Borromean windows of AAAAAA and its parts, in soft-core wells

Particles move in the three-dimensional continuum at zero total momentum, with H = Σkᵢpᵢ² + gΣxᵢⱼ v(rᵢⱼ), p = −i∇ and v(r) = 2 exp(−(r/0.5)²) − exp(−r²). Here k = ħ²/2m is 1/2 for A, and x is 1 for AA. Like particles are bosons. For AAA, AAAA, AAAAA and AAAAAA, numbered as written, bound the critical g above which H has negative spectrum. Which can be bound while none of their parts is?

Bounds are rounded outwards (lower ones down, upper ones up), which can only narrow a proved window. The table's ratios come from the printed bounds, and are also rounded outwards.

Counting nodes at zero energy shows that p² + gv first binds at g₀ ∈ [4.1876, 4.1877]. So a pair binds at g₀(kᵢ + kⱼ)/x, which is in [4.187, 4.188] for AA.
If the kinetic energy T is at least Σaᵢⱼpᵢⱼ², with each pᵢⱼ conjugate to rᵢⱼ, then H ≥ 0 for g ≤ g₀ min(a/x). The naive shares (kᵢ + kⱼ)/(number of bodies − 1) drop each pair's overall motion, and Hall and Post's (kᵢ + kⱼ)(mᵢ + mⱼ)/Σm do not. Shares and their equations are exact rationals, used unrounded, and decimals of a/x are rounded down. In the other direction, a trial state has negative energy above g = ⟨T⟩/⟨−Σxv⟩.

AAA. For AA, the naive a/x = 1/2 gives 2.093, and Hall and Post's 2/3 gives 2.791.

AAAA. For AA, the naive a/x = 1/3 gives 1.395, and Hall and Post's 1/2 gives 2.093.

AAAAA. For AA, the naive a/x = 1/4 gives 1.046, and Hall and Post's 2/5 gives 1.675.

AAAAAA. For AA, the naive a/x = 1/5 gives 0.837, and Hall and Post's 1/3 gives 1.395.

Sums of correlated Gaussians (their number and time in brackets) give upper bounds. The last column is the critical g relative to the g at which one of the cluster's pairs first binds, so it is at most 1.
cluster | critical g ≥ | ≤, small basis | ≤, large basis | ratio
AAA | 2.791 | 3.340 (8, 0.3 s) | 3.328 (32, 3.1 s) | [0.666, 0.795]
AAAA | 2.093 | 2.656 (6, 0.7 s) | 2.646 (28, 18 s) | [0.499, 0.632]
AAAAA | 1.675 | 2.184 (5, 5.6 s) | 2.179 (12, 35 s) | [0.399, 0.521]
AAAAAA | 1.395 | 1.867 (4, 62 s) | 1.848 (7, 147 s) | [0.333, 0.442]
AAA is bound with no bound part for 3.328 < g ≤ 4.187. AAAA is bound with no bound part for 2.646 < g ≤ 2.791. AAAAA has negative spectrum before any pair does, but AAAA is only excluded up to 2.093, so which of them binds first is undecided. AAAAAA has negative spectrum before any pair does, but AAAAA is only excluded up to 1.675, so which of them binds first is undecided.